Three strictly correlated electrons in a dot of 11 squares

In the continuous plane, the density ρ is constant on unit squares, listed with their lowest corners: A (2,0) 0.25, B (2,1) 0.2, C (0,2) 0.4, D (1,2) 0.1, E (2,2) 0.35, F (3,2) 0.35, G (0,3) 0.3, H (1,3) 0.3, J (2,3) 0.1, K (2,4) 0.2, L (2,5) 0.45. Pairs at distance d repel with w = 1/d. V is the least mean repulsion of any plan, a joint distribution of the 3 positions with density ρ.

Bounds on V are rounded outwards (lower ones down, upper ones up). Gaps come from the printed numbers.

With ∫rρ = (6.05, 9.25) and ∫r²ρ = 49.80, the mean d² of a pair is at most (49.80 − 122.17/3) ≈ 9.08, which would need a fixed centre of mass. As w is falling and convex in d², V ≥ 0.995.

A plan on cell centres becomes a continuous one, with the same distances, when all particles slide together across their cells. This one gives V ≤ 1.185:
probability | cells | d² | repulsion, rounded
0.15 | AFH | 5, 10, 5 | 0.4472 + 0.3162 + 0.4472 = 1.2106
0.1 | AGJ | 13, 9, 4 | 0.2774 + 0.3333 + 0.5000 = 1.1107
0.15 | BGK | 8, 9, 5 | 0.3536 + 0.3333 + 0.4472 = 1.1341
0.05 | BHL | 5, 16, 5 | 0.4472 + 0.2500 + 0.4472 = 1.1444
0.05 | CEK | 4, 8, 4 | 0.5000 + 0.3536 + 0.5000 = 1.3536
0.25 | CEL | 4, 13, 9 | 0.5000 + 0.2774 + 0.3333 = 1.1107
0.1 | CFH | 9, 2, 5 | 0.3333 + 0.7071 + 0.4472 = 1.4876
0.1 | DFL | 4, 10, 10 | 0.5000 + 0.3162 + 0.3162 = 1.1324
0.05 | EGL | 5, 9, 8 | 0.4472 + 0.3333 + 0.3536 = 1.1341

For a lower bound, take any plan and round each coordinate up or down at random, independently and without bias, to a mesh of spacing h. That adds a variance of h²/6 on average, so if w″ ≤ κ the repulsion rises by at most κh²/6 for each pair and axis, or κh² in all. Lowering 1/d to (3c² − d²)/(2c³) for d < c makes κ = 2/c³. Whatever the plan, each cell's weight goes equally to its corners, giving node occupations m. So for any potential u on the nodes, the rounded plan costs at least the mesh bound, Σmu + min(repulsion − Σu), minimized over all their configurations. For h = 1 and c = 2.7, with an optimal u rounded:
y = 0, x = 2, 3: m = 0.0625, 0.0625; u = 0.025, 0
y = 1, x = 2, 3: m = 0.1125, 0.1125; u = 0.207, 0.15
y = 2, x = 0, 1, 2, 3, 4: m = 0.1, 0.125, 0.1625, 0.225, 0.0875; u = 0.167, 0.307, 0.352, 0.283, 0.143
y = 3, x = 0, 1, 2, 3, 4: m = 0.175, 0.275, 0.2125, 0.2, 0.0875; u = 0.223, 0.387, 0.451, 0.369, 0.186
y = 4, x = 0, 1, 2, 3: m = 0.075, 0.15, 0.15, 0.075; u = 0.174, 0.333, 0.377, 0.286
y = 5, x = 2, 3: m = 0.1625, 0.1625; u = 0.216, 0.16
y = 6, x = 2, 3: m = 0.1125, 0.1125; u = 0.05, 0.025
Rounded down, Σmu is 0.7720 and the minimum is 0.2599, with particles at (2, 1), (0, 4) and (3, 4).

Finer meshes, with upper bounds from sliding plans across cells of side h (the best of which stands for V in gap/V), give
h | nodes | c | mesh bound | κh², rounded up | V ≥ | V ≤ | gap/V | time
1 | 22 | 2.7 | 1.031 | 0.102 | 0.929 | 1.185 | 23% | 0.03 s
1/2 | 65 | 2.4 | 1.079 | 0.037 | 1.042 | 1.132 | 8.1% | 0.08 s
1/3 | 130 | 2.3 | 1.092 | 0.019 | 1.073 | 1.123 | 4.5% | 0.3 s
1/4 | 217 | 2.2 | 1.100 | 0.012 | 1.088 | 1.120 | 2.9% | 1 s
1/6 | 457 | 2.2 | 1.1022 | 0.0053 | 1.0969 | 1.1176 | 1.9% | 13 s

Averages over the finest plan (uncertified):
one electron in | the others' centre | nearest neighbour
A, around (2.5, 0.5) | (1.8, 3.6) | 2.6
B, around (2.5, 1.5) | (1.9, 4.0) | 2.4
C, around (0.5, 2.5) | (2.6, 3.5) | 2.3
D, around (1.5, 2.5) | (2.6, 3.5) | 2.2
E, around (2.5, 2.5) | (1.6, 3.5) | 2.2
F, around (3.5, 2.5) | (1.4, 3.3) | 2.3
G, around (0.5, 3.5) | (2.6, 2.6) | 2.2
H, around (1.5, 3.5) | (2.5, 2.8) | 2.2
J, around (2.5, 3.5) | (1.5, 2.2) | 2.2
K, around (2.5, 4.5) | (1.6, 2.4) | 2.5
L, around (2.5, 5.5) | (1.9, 2.4) | 2.9